A two-dimensional donor in a disc with a harmonic potential: hypervirial bounds

In effective atomic units, H = −½∇² − 1/r + 0.125r² acts in the 2D continuum region r < 2, with ψ = 0 at r = 2. States go as e^(imφ). Use moments of the density to locate E, the lowest level with m = 1, and its force on the wall at r = R = 2, meaning −∂E/∂R at fixed potential. Levels are counted within that sector.

Bounds, including intermediate ones, are rounded outwards (lower ones down, upper ones up), and the e at which the search starts is rounded down. Gaps come from the printed numbers.

With r = 2x and e = 8E, u = √r × (radial function) obeys −u″ + Qu = eu, where Q = (3/4)/x² − 4/x + 4x². Let ∫u² dx = 1 and w = u′(1)². For g(0) = 0, the commutator with g∂ + ∂g gives ⟨Dg⟩ = g(1)w, where Dg = ½g‴ + 2(e − Q)g′ − Q′g. So
  g = x: w = 2e + 4⟨1/x⟩ − 16⟨x²⟩
  g = x²: w = 4e⟨x⟩ − (3/2)⟨1/x⟩ + 12 − 24⟨x³⟩
  g = x³: w = 6e⟨x²⟩ + 20⟨x⟩ − 32⟨x⁴⟩
  g = x⁴: w = 8e⟨x³⟩ + (15/2)⟨x⟩ + 28⟨x²⟩ − 40⟨x⁵⟩
  g = x⁵: w = 10e⟨x⁴⟩ + 24⟨x²⟩ + 36⟨x³⟩ − 48⟨x⁶⟩
  g = x⁶: w = 12e⟨x⁵⟩ + (105/2)⟨x³⟩ + 44⟨x⁴⟩ − 56⟨x⁷⟩
  g = x⁷: w = 14e⟨x⁶⟩ + 96⟨x⁴⟩ + 52⟨x⁵⟩ − 64⟨x⁸⟩
If Dg > 0 inside and g(1) ≤ 0, the two sides have opposite signs, so no level has that e. Dg is linear in e, so checking two energies excludes all between. The windows below are placed knowing the levels, from local-energy bounds.

The term 0.125r² is at least 0. Removing the wall at r = 2 lowers every level, to the Coulomb level n = 1 + 1/2 = 3/2, so E ≥ −1²/(2·1.5²) ≥ −0.2223. The search therefore starts at e = −2.

g = x − 3x² + 2x³ has g(1) = 0 and
  x·Dg = e(2x − 12x² + 12x³) + 17/2 − 36x + 40x² − 16x³ + 72x⁴ − 64x⁵.
At e = −2 that is 17/2 − 40x + 64x² − 40x³ + 72x⁴ − 64x⁵, which stays above 0.49 on 0 < x < 1, coming closest near x = 1.
At e = 0 that is 17/2 − 36x + 40x² − 16x³ + 72x⁴ − 64x⁵, which stays above 0.65 on 0 < x < 1, coming closest near x = 0.41.
This excludes −2 ≤ e ≤ 0.

g = x + 2x² − 25x³ + 48x⁴ − 36x⁵ + 10x⁶ has g(1) = 0 and
  x·Dg = e(2x + 8x² − 150x³ + 384x⁴ − 360x⁵ + 120x⁶) + 1 + 24x − 140x² + 464x³ − 819x⁴ + 1240x⁵ − 1920x⁶ + 1728x⁷ − 560x⁸.
At e = 0 that is 1 + 24x − 140x² + 464x³ − 819x⁴ + 1240x⁵ − 1920x⁶ + 1728x⁷ − 560x⁸, which stays above 0.9 on 0 < x < 1, coming closest near x = 0.
At e = 4 that is 1 + 32x − 108x² − 136x³ + 717x⁴ − 200x⁵ − 1440x⁶ + 1728x⁷ − 560x⁸, which stays above 0.35 on 0 < x < 1, coming closest near x = 0.48.
This excludes 0 ≤ e ≤ 4.

g = −15x³ + 71x⁴ − 120x⁵ + 87x⁶ − 23x⁷ has g(1) = 0 and
  x·Dg = e(−90x³ + 568x⁴ − 1200x⁵ + 1044x⁶ − 322x⁷) + (465/2)x² − 892x³ + (495/2)x⁴ + 2100x⁵ − 4036x⁶ + 5760x⁷ − 4872x⁸ + 1472x⁹.
At e = 15 that is (465/2)x² − 2242x³ + (17535/2)x⁴ − 15900x⁵ + 11624x⁶ + 930x⁷ − 4872x⁸ + 1472x⁹, which stays above 0.38x² on 0 < x < 1, coming closest near x = 0.67.
At e = 22 that is (465/2)x² − 2872x³ + (25487/2)x⁴ − 24300x⁵ + 18932x⁶ − 1324x⁷ − 4872x⁸ + 1472x⁹, which stays above 0.47x² on 0 < x < 1, coming closest near x = 0.76.
This excludes 15 ≤ e ≤ 22.

Local-energy bounds show that the lowest level is the only one between e = 4 and 15, with the next Δ ≈ 32.6 higher. For each degree of g, linear programs extend chains of excluded windows inwards from those two values until the steps become small, each aimed part of the way to the known level and checked exactly. On what is left, any g with g(1) = 1 puts w between the extremes of Dg.
degree | new windows | e ≥ | e ≤ | gap/Δ | w ≥ | w ≤ | seconds
4 | 0 | 4 | 15 | 0.34 | 12 | 36 | 0.06
6 | 5 | 5.7 | 15.0 | 0.29 | 16 | 35 | 0.1
8 | 13 | 7.17 | 7.30 | 0.0040 | 18.92 | 19.15 | 0.3
10 | 12 | 7.217 | 7.274 | 0.0017 | 19.00 | 19.11 | 0.4
12 | 14 | 7.234 | 7.264 | 9.2e-4 | 19.032 | 19.086 | 0.6
14 | 7 | 7.250 | 7.262 | 3.7e-4 | 19.061 | 19.083 | 0.6
16 | 8 | 7.2559 | 7.2609 | 1.5e-4 | 19.0714 | 19.0806 | 0.7
The best of these give 0.90698 ≤ E ≤ 0.90762, and the force w/(2R³) = w/16 lies between 1.19196 and 1.19254.

The eigenfunction has e ≈ 7.26, ⟨1/x⟩ ≈ 2.298, ⟨x⟩ ≈ 0.5096 and ⟨x²⟩ ≈ 0.2895 (uncertified), so the first relation reads w ≈ 14.52 + 9.19 − 4.63 ≈ 19.1.